Sturmian bounds for HeH₄⁵⁺ as a piece of the face-centred cubic lattice

Nuclei 1–5, of charges 1, 1, 2, 1, 1, are fixed at (0,1,1), (1,0,1), (1,1,0), (1,2,1) and (2,1,1), in units of 3/√2. An electron in ℝ³, at distances r₁, …, r₅ from them, has H = −½Δ − 1/r₁ − 1/r₂ − 2/r₃ − 1/r₄ − 1/r₅ in atomic units. We enclose its ground energy E.

Bounds are rounded outwards (lower ones down, upper ones up), and the ratios Mv/v up for E's lower bound and down for its upper one. Gaps and percentages of −E come from the printed bounds.

The point group C₄v makes the sites within {1,2,4,5} equivalent. The table gives the distances Rᵢⱼ, the potential of the other charges Zⱼ, and ⟨H⟩ (rounded up) in each nucleus's own 1s orbital. Distances, overlaps and matrices are shown rounded, but used unrounded.
site | to 1 | to 2 | to 3 | to 4 | to 5 | Σ Zⱼ/Rᵢⱼ | 1s energy
1 | 0 | 3 | 3 | 3 | 4.24 | 1.57 | −2.05
3 | 3 | 3 | 0 | 3 | 3 | 1.33 | −3.33
Site 3 gives E ≤ −3.33, and merging all 6 units of charge gives E ≥ −18.

In the inner product of −½Δ + k²/2, k/rᵢ = Σₙ Pᵢₙ/n, where Pᵢₙ projects on the n² Sturmians of shell n about site i (hydrogen orbitals, all with exponent k). So H ≥ −k²/2 exactly when K = Σ ZᵢPᵢₙ/n is at most k (Birman–Schwinger). Past shell N, replacing 1/n by 1/(N+1) raises K and gives a lower bound on E, while replacing it by 0 gives an upper bound. As Σₙ Pᵢₙ = 1, either leaves a finite matrix.

For N = 1, K ≤ 3 + ½Σ ZᵢPᵢ₁, and that sum's nonzero eigenvalues are those of Mᵢⱼ = S(Rᵢⱼ)Zⱼ, with the overlap S(R) = (1+kR)e^(−kR). For a positive v, the top one lies between the least and greatest (Mv)ᵢ/vᵢ (Collatz–Wielandt). At k = 4.1, S(3) = 6.1×10⁻⁵ and the rest are under 0.0005. With v = 1 the greatest ratio is 2.001. So K ≤ 3 + 2.001/2 ≤ 4.1, and E ≥ −8.405.
For the upper bound, K ≥ Σ ZᵢPᵢ₁. At k = 1.97, S(3) = 0.019 and S(4.24) = 0.0022. With v = 1 on {3} alone the least ratio is 2.000. So K reaches 2.000 ≥ 1.97, and E ≤ −1.94045.

More shells, with k tuned, give these bounds in interval arithmetic. Only functions invariant under C₄v are needed, as the ground state is positive.
N | functions | tail 6/(N+1) | lower | upper | gap/(−E) | time
1 | 2 | 3 | −8.01 | −2.00 | 180% | 10 ms
2 | 7 | 2 | −5.56 | −2.05 | 105% | 10 ms
3 | 16 | 3/2 | −4.51 | −2.32 | 66% | 10 ms
4 | 30 | 6/5 | −3.96 | −2.69 | 38% | 10 ms
6 | 80 | 6/7 | −3.55 | −3.11 | 13% | 30 ms
8 | 166 | 2/3 | −3.44 | −3.23 | 6.3% | 60 ms
12 | 488 | 6/13 | −3.380 | −3.304 | 2.3% | 0.4 s
16 | 1076 | 6/17 | −3.364 | −3.327 | 1.1% | 2.7 s
19 | 1740 | 3/10 | −3.359 | −3.334 | 0.75% | 8.1 s
From N = 12 to 19 the gap falls like N^−2.4. The upper bound passes site 3's −3.33 by N = 19. An uncertified Ritz calculation in 260 Gaussians gives −3.349.

A cut only misprices the weight beyond it. Here, uncertified, are the N = 19 trial state's weights ⟨Pᵢₙ⟩ in percent, the Gaussians' ⟨1/rᵢ⟩ = −∂E/∂Zᵢ, and the same derivative of the N = 2 lower bound.
site | n=1 | 2 | 3 | 4 | 5 | 6 | 7 | n>7 | ⟨1/rᵢ⟩ | at N=2
1 | 0.1 | 0.6 | 3.8 | 13.9 | 24.2 | 18.5 | 8.8 | 30.1 | 0.342 | 1.11
3 | 91.5 | 7.8 | 0.6 | 0.1 | <0.1 | <0.1 | <0.1 | <0.1 | 1.97 | 3.33
So ⟨−½Δ⟩ ≈ −3.349 + 4×0.342 + 2×1.97 ≈ 2.0. Cutting only some sites from 12 shells to 2 drops the lower bound from −3.380 to −5.556 for {1,2,4,5} (65% of −E) and −3.381 for {3} (0.030%).

Changing the charge of {3}, at N = 12:
charge | E
0.5 | [−1.7988, −1.7940]
1 | [−2.0498, −2.0451]
1.5 | [−2.526, −2.502]
2 | [−3.380, −3.304]
2.5 | [−4.53, −4.37]
3 | [−5.95, −5.68]
E is concave in it, with slope −⟨1/r₃⟩. So the chords from 2 to 1.5 and 2.5 prove 1.5 ≤ ⟨1/r₃⟩ ≤ 2.46.